From DQG towards DQG+T1+T2, one inequality at a time: HPSH⁻ with its H1–P–S–H2 dihedral at 0°, (4e, 4o)

The model geometry is C1, with these bond lengths in Å: P–S 2.16; P–H1 1.45; S–H2 1.38. Angles: H1–P–S 96°, H2–S–P 106°. Dihedral: H1–P–S–H2 −89°. From there the two halves turn rigidly about P–S, until the dihedral H1–P–S–H2 is 0°. H is the Coulomb Hamiltonian of 4 electrons in the 4 natural orbitals of a singlet CASSCF/cc-pVDZ solution, with 15 inner orbitals kept full. This finite model is defined by its integrals in double precision, and its lower bounds say nothing about the continuum.

Orbitals (main atomic weights):
1: σ(P–S); S 3p 52%, P 3p 38%
2: σ(P–H1); H1 1s 49%, P 3p 42%
3: σ*(P–H1); H1 1s 42%, P 3p 40%
4: σ*(P–S); P 3p 58%, S 3p 22%

The determinant Φ with occupations |2200⟩ lies at −739.4078 hartree. E is H's lowest singlet eigenvalue, in millihartree (mEh) from there, and −E will be called the correlation energy. Starting from the DQG lower bound, how much does each short violated inequality of type T1 or T2 buy?

Energy bounds are rounded outwards (lower ones down, upper ones up). The gaps and percentages that follow come from the printed numbers, and are rounded up where marked ≤.

⟨H⟩ is linear in the one- and two-electron density matrices (the moments), so its minimum under conditions that every state obeys is a lower bound, here certified in interval arithmetic. The minimizing moments are called the optimum. With annihilators a, occupations n = a†a and their total N, ⟨B†B⟩ ≥ 0 for any linear combination B of monomials aa (D), a†a† (Q) or a†a (G). For aaa (T1) or a†aa (T2), the three-electron terms cancel in ⟨B†B + BB†⟩ ≥ 0. The moments are spin-invariant, and obey the sum rules ⟨X(N − 4)⟩ = ⟨XS_z⟩ = 0 for X = 1 or a†a.

Full CI (20 singlet functions) gives a state Ψ with the leading weights |2200⟩ 0.979, |2020⟩ 0.0082, |0202⟩ 0.0053, |0211⟩ 0.0018, |1102⟩ 0.0016, |2011⟩ 0.0013 and occupations 1.981, 1.976, 0.024, 0.019. Ψ proves E ≤ −25.9414 and is numerically exact, so a lower bound's gap to that is its own slack. DQG gives E ≥ −26.504, a gap of 2.2% of the correlation energy, and DQG+T1+T2 gives E ≥ −25.9415 (≤ 0.00039%, in 0.1 s). Each step below finds a few monomials that expose a violation in the last optimum, imposes the condition on all their combinations (a small block of its matrix), and minimizes again. Progress is given as a share of the way from DQG to DQG+T1+T2. Moments are uncertified, and those of the DQG optimum include the occupations 1.980, 1.976, 0.024, 0.020.

Step 1. The optimum violates T1 on orbitals 1 [σ(P–S)], 2 [σ(P–H1)], 3 [σ*(P–H1)] and 4 [σ*(P–S)]. Take B₁ = a₃↓a₃↑a₁↑, B₂ = a₄↓a₄↑a₁↑ and B₃ = a₄↑a₃↓a₂↑ (braces are anticommutators).
rounded mean of | Ψ | DQG
{B₁†, B₁} = n₁↑n₃↑n₃↓ + (1−n₁↑)(1−n₃↑)(1−n₃↓) = 1 − n₁↑ − n₃↑ − n₃↓ + n₁↑n₃↑ + n₁↑n₃↓ + n₃↑n₃↓ | 0.0150 | 0.0144
{B₂†, B₂} = n₁↑n₄↑n₄↓ + (1−n₁↑)(1−n₄↑)(1−n₄↓) | 0.0026 | 0.0031
{B₃†, B₃} = n₂↑n₃↓n₄↑ + (1−n₂↑)(1−n₃↓)(1−n₄↑) | 0.0017 | 0.0011
{B₁†, B₂} = [n₁↑ + (1−n₁↑)]a†₃↑a†₃↓a₄↓a₄↑ = a†₃↑a†₃↓a₄↓a₄↑ | 0.0025 | 0.0044
{B₁†, B₃} = −[n₃↓ + (1−n₃↓)]a†₁↑a†₃↑a₄↑a₂↑ = −a†₁↑a†₃↑a₄↑a₂↑ | 0.0003 | 0.0010
{B₂†, B₃} = −[n₄↑ + (1−n₄↑)]a†₁↑a†₄↓a₃↓a₂↑ = −a†₁↑a†₄↓a₃↓a₂↑ | −0.0019 | −0.0021
For B = B₁ − 2B₂ − 2B₃, the last column gives ⟨B†B + BB†⟩ = 0.0144 + 4×0.0031 + 4×0.0011 − 4×0.0044 − 4×0.0010 − 8×0.0021 = −0.0072, against 0.0058 in Ψ. Then E ≥ −26.179, up by 0.325, and 58% of the way.

Step 2. The optimum violates T2 on orbitals 2 [σ(P–H1)], 3 [σ*(P–H1)] and 4 [σ*(P–S)]. Take B₁ = a†₃↓a₄↑a₂↓ and B₂ = a†₄↓a₄↑a₂↓.
rounded mean of | Ψ | after step 1
{B₁†, B₁} = n₂↓(1−n₃↓)n₄↑ + (1−n₂↓)n₃↓(1−n₄↑) = n₃↓ − n₂↓n₃↓ + n₂↓n₄↑ − n₃↓n₄↑ | 0.01500 | 0.01438
{B₂†, B₂} = n₂↓n₄↑(1−n₄↓) + (1−n₂↓)(1−n₄↑)n₄↓ | 0.00185 | 0.00173
{B₁†, B₂} = −[n₂↓n₄↑ − (1−n₂↓)(1−n₄↑)]a†₄↓a₃↓ = (1 − n₂↓ − n₄↑)a†₄↓a₃↓ | −0.00512 | −0.00530
In the last column the cross term's size exceeds the Cauchy–Schwarz limit √(0.01438×0.00173) = 0.00499. For B = B₁ + 3B₂, ⟨B†B + BB†⟩ = 0.01438 + 9×0.00173 − 6×0.00530 = −0.00185, against 0.00093 in Ψ. Then E ≥ −26.153, up by 0.026, and 62% of the way.

Step 3. The optimum violates T1 on orbitals 1 [σ(P–S)], 2 [σ(P–H1)], 3 [σ*(P–H1)] and 4 [σ*(P–S)]. Take B₁ = a₃↑a₂↓a₂↑, B₂ = a₄↑a₂↓a₁↑ and B₃ = a₄↓a₂↑a₁↑.
rounded mean of | Ψ | after step 2
{B₁†, B₁} = n₂↑n₂↓n₃↑ + (1−n₂↑)(1−n₂↓)(1−n₃↑) = 1 − n₂↑ − n₂↓ − n₃↑ + n₂↑n₂↓ + n₂↑n₃↑ + n₂↓n₃↑ | 0.00271 | 0.00285
{B₂†, B₂} = n₁↑n₂↓n₄↑ + (1−n₁↑)(1−n₂↓)(1−n₄↑) | 0.00171 | 0.00163
{B₃†, B₃} = n₁↑n₂↑n₄↓ + (1−n₁↑)(1−n₂↑)(1−n₄↓) | 0.00003 | −0.00002
{B₁†, B₂} = [n₂↓ + (1−n₂↓)]a†₂↑a†₃↑a₄↑a₁↑ = a†₂↑a†₃↑a₄↑a₁↑ | 0.00205 | 0.00218
{B₁†, B₃} = −[n₂↑ + (1−n₂↑)]a†₂↓a†₃↑a₄↓a₁↑ = −a†₂↓a†₃↑a₄↓a₁↑ | −0.00019 | −0.00041
{B₂†, B₃} = [n₁↑ + (1−n₁↑)]a†₂↓a†₄↑a₄↓a₂↑ = a†₂↓a†₄↑a₄↓a₂↑ | −0.00009 | −0.00005
The last column's −0.00002 for B₃ is already impossible, and the cross terms make it worse. For B = B₁ − B₂ + B₃, ⟨B†B + BB†⟩ = 0.00285 + 0.00163 − 0.00002 − 2×0.00218 − 2×0.00041 + 2×0.00005 = −0.00062, against 0.00015 in Ψ. Then E ≥ −26.103, up by 0.050, and 71% of the way.

Step 4. The optimum violates T1 on orbitals 1 [σ(P–S)], 2 [σ(P–H1)] and 3 [σ*(P–H1)]. Take B₁ = a₃↑a₁↓a₁↑ and B₂ = a₃↑a₂↑a₁↓.
rounded mean of | Ψ | after step 3
{B₁†, B₁} = n₁↑n₁↓n₃↑ + (1−n₁↑)(1−n₁↓)(1−n₃↑) = 1 − n₁↑ − n₁↓ − n₃↑ + n₁↑n₁↓ + n₁↑n₃↑ + n₁↓n₃↑ | 0.01508 | 0.01459
{B₂†, B₂} = n₁↓n₂↑n₃↑ + (1−n₁↓)(1−n₂↑)(1−n₃↑) | 0.00171 | 0.00168
{B₁†, B₂} = −[n₁↓n₃↑ − (1−n₁↓)(1−n₃↑)]a†₁↑a₂↑ = (1 − n₁↓ − n₃↑)a†₁↑a₂↑ | 0.00500 | 0.00512
In the last column the cross term's size exceeds the Cauchy–Schwarz limit √(0.01459×0.00168) = 0.00495. For B = B₁ − 3B₂, ⟨B†B + BB†⟩ = 0.01459 + 9×0.00168 − 6×0.00512 = −0.00101, against 0.00047 in Ψ. Then E ≥ −26.089, up by 0.014, and 74% of the way.

Step 5. The optimum violates T1 on orbitals 1 [σ(P–S)], 3 [σ*(P–H1)] and 4 [σ*(P–S)]. Take B₁ = a₃↓a₃↑a₁↑ and B₂ = a₄↓a₃↑a₁↑.
rounded mean of | Ψ | after step 4
{B₁†, B₁} = n₁↑n₃↑n₃↓ + (1−n₁↑)(1−n₃↑)(1−n₃↓) = 1 − n₁↑ − n₃↑ − n₃↓ + n₁↑n₃↑ + n₁↑n₃↓ + n₃↑n₃↓ | 0.01497 | 0.01457
{B₂†, B₂} = n₁↑n₃↑n₄↓ + (1−n₁↑)(1−n₃↑)(1−n₄↓) | 0.00167 | 0.00161
{B₁†, B₂} = [n₁↑n₃↑ − (1−n₁↑)(1−n₃↑)]a†₃↓a₄↓ = −(1 − n₁↑ − n₃↑)a†₃↓a₄↓ | −0.00491 | −0.00500
In the last column the cross term's size exceeds the Cauchy–Schwarz limit √(0.01457×0.00161) = 0.00484. For B = B₁ + 3B₂, ⟨B†B + BB†⟩ = 0.01457 + 9×0.00161 − 6×0.00500 = −0.00094, against 0.00054 in Ψ. Then E ≥ −26.086, up by 0.003, and 74% of the way.

Step 6. The optimum violates T1 on orbitals 1 [σ(P–S)], 2 [σ(P–H1)], 3 [σ*(P–H1)] and 4 [σ*(P–S)]. Take B₁ = a₂↓a₂↑a₁↑, B₂ = a₃↓a₃↑a₁↑ and B₃ = a₄↑a₃↓a₁↑.
rounded mean of | Ψ | after step 5
{B₁†, B₁} = n₁↑n₂↑n₂↓ + (1−n₁↑)(1−n₂↑)(1−n₂↓) = 1 − n₁↑ − n₂↑ − n₂↓ + n₁↑n₂↑ + n₁↑n₂↓ + n₂↑n₂↓ | 0.97890 | 0.97884
{B₂†, B₂} = n₁↑n₃↑n₃↓ + (1−n₁↑)(1−n₃↑)(1−n₃↓) | 0.01497 | 0.01483
{B₃†, B₃} = n₁↑n₃↓n₄↑ + (1−n₁↑)(1−n₃↓)(1−n₄↑) | 0.00182 | 0.00178
{B₁†, B₂} = [n₁↑ + (1−n₁↑)]a†₂↑a†₂↓a₃↓a₃↑ = a†₂↑a†₂↓a₃↓a₃↑ | −0.09055 | −0.09099
{B₁†, B₃} = [n₁↑ + (1−n₁↑)]a†₂↑a†₂↓a₄↑a₃↓ = a†₂↑a†₂↓a₄↑a₃↓ | −0.02559 | −0.02504
{B₂†, B₃} = −[n₁↑n₃↓ − (1−n₁↑)(1−n₃↓)]a†₃↑a₄↑ = (1 − n₁↑ − n₃↓)a†₃↑a₄↑ | 0.00512 | 0.00513
For B = B₁ + 21B₂ − 48B₃, the last column gives ⟨B†B + BB†⟩ = 0.97884 + 441×0.01483 + 2304×0.00178 − 42×0.09099 + 96×0.02504 − 2016×0.00513 = −0.13983, against 0.10557 in Ψ. Then E ≥ −26.066, up by 0.020, and 78% of the way.

Step 7. The optimum violates T1 on orbitals 1 [σ(P–S)], 2 [σ(P–H1)], 3 [σ*(P–H1)] and 4 [σ*(P–S)]. Take B₁ = a₃↓a₃↑a₁↑, B₂ = a₄↓a₄↑a₂↑ and B₃ = a₃↓a₃↑a₂↑, with {B₁†, B₂} = 0.
rounded mean of | Ψ | after step 6
{B₁†, B₁} = n₁↑n₃↑n₃↓ + (1−n₁↑)(1−n₃↑)(1−n₃↓) = 1 − n₁↑ − n₃↑ − n₃↓ + n₁↑n₃↑ + n₁↑n₃↓ + n₃↑n₃↓ | 0.01497 | 0.01475
{B₂†, B₂} = n₂↑n₄↑n₄↓ + (1−n₂↑)(1−n₄↑)(1−n₄↓) | 0.01497 | 0.01475
{B₃†, B₃} = n₂↑n₃↑n₃↓ + (1−n₂↑)(1−n₃↑)(1−n₃↓) | 0.00260 | 0.00269
{B₁†, B₃} = [n₃↑n₃↓ − (1−n₃↑)(1−n₃↓)]a†₁↑a₂↑ = −(1 − n₃↑ − n₃↓)a†₁↑a₂↑ | −0.00566 | −0.00588
{B₂†, B₃} = [n₂↑ + (1−n₂↑)]a†₄↑a†₄↓a₃↓a₃↑ = a†₄↑a†₄↓a₃↓a₃↑ | 0.00247 | 0.00261
For B = 2B₁ − B₂ + 5B₃, the last column gives ⟨B†B + BB†⟩ = 4×0.01475 + 0.01475 + 25×0.00269 − 20×0.00588 − 10×0.00261 = −0.00270, against 0.00195 in Ψ. Then E ≥ −26.055, up by 0.011, and 80% of the way.

Step 8. The optimum violates T1 on orbitals 1 [σ(P–S)], 2 [σ(P–H1)], 3 [σ*(P–H1)] and 4 [σ*(P–S)]. Take B₁ = a₂↑a₁↓a₁↑, B₂ = a₄↓a₄↑a₂↑ and B₃ = a₄↑a₃↓a₂↑.
rounded mean of | Ψ | after step 7
{B₁†, B₁} = n₁↑n₁↓n₂↑ + (1−n₁↑)(1−n₁↓)(1−n₂↑) = 1 − n₁↑ − n₁↓ − n₂↑ + n₁↑n₁↓ + n₁↑n₂↑ + n₁↓n₂↑ | 0.97890 | 0.97900
{B₂†, B₂} = n₂↑n₄↑n₄↓ + (1−n₂↑)(1−n₄↑)(1−n₄↓) | 0.01497 | 0.01475
{B₃†, B₃} = n₂↑n₃↓n₄↑ + (1−n₂↑)(1−n₃↓)(1−n₄↑) | 0.00168 | 0.00161
{B₁†, B₂} = [n₂↑ + (1−n₂↑)]a†₁↑a†₁↓a₄↓a₄↑ = a†₁↑a†₁↓a₄↓a₄↑ | −0.07280 | −0.07156
{B₁†, B₃} = [n₂↑ + (1−n₂↑)]a†₁↑a†₁↓a₄↑a₃↓ = a†₁↑a†₁↓a₄↑a₃↓ | 0.03018 | 0.03137
{B₂†, B₃} = −[n₂↑n₄↑ − (1−n₂↑)(1−n₄↑)]a†₄↓a₃↓ = (1 − n₂↑ − n₄↑)a†₄↓a₃↓ | −0.00491 | −0.00487
For B = B₁ − 15B₂ − 56B₃, the last column gives ⟨B†B + BB†⟩ = 0.97900 + 225×0.01475 + 3136×0.00161 + 30×0.07156 − 112×0.03137 − 1680×0.00487 = −0.20153, against 0.17067 in Ψ. Then E ≥ −26.044, up by 0.011, and 82% of the way.

Some later steps, taken in the same way:
step | type | the block's lowest eigenvalue | E ≥ | of the way | gap over −E
10 | T1 | −0.000044 | −26.027 | 85% | 0.33%
15 | T1 | −0.000038 | −26.000 | 90% | 0.23%
20 | T1 | −0.000026 | −25.993 | 91% | 0.20%
30 | T1 | −0.000015 | −25.983 | 93% | 0.16%
36 | T1 | −0.000002 | −25.982 | 93% | 0.16%

At step 10, withdrawing the block of step 1, 2, 3, 4, 5, 6, 7 or 8 would cost 0.080, under 0.001, 0.061, under 0.001, under 0.001, 0.046, under 0.001 or 0.018 mEh. After step 36 the search finds nothing more to add. After step 36, the whole matrices still have an eigenvalue of −0.00007 in T1 and −0.00009 in T2.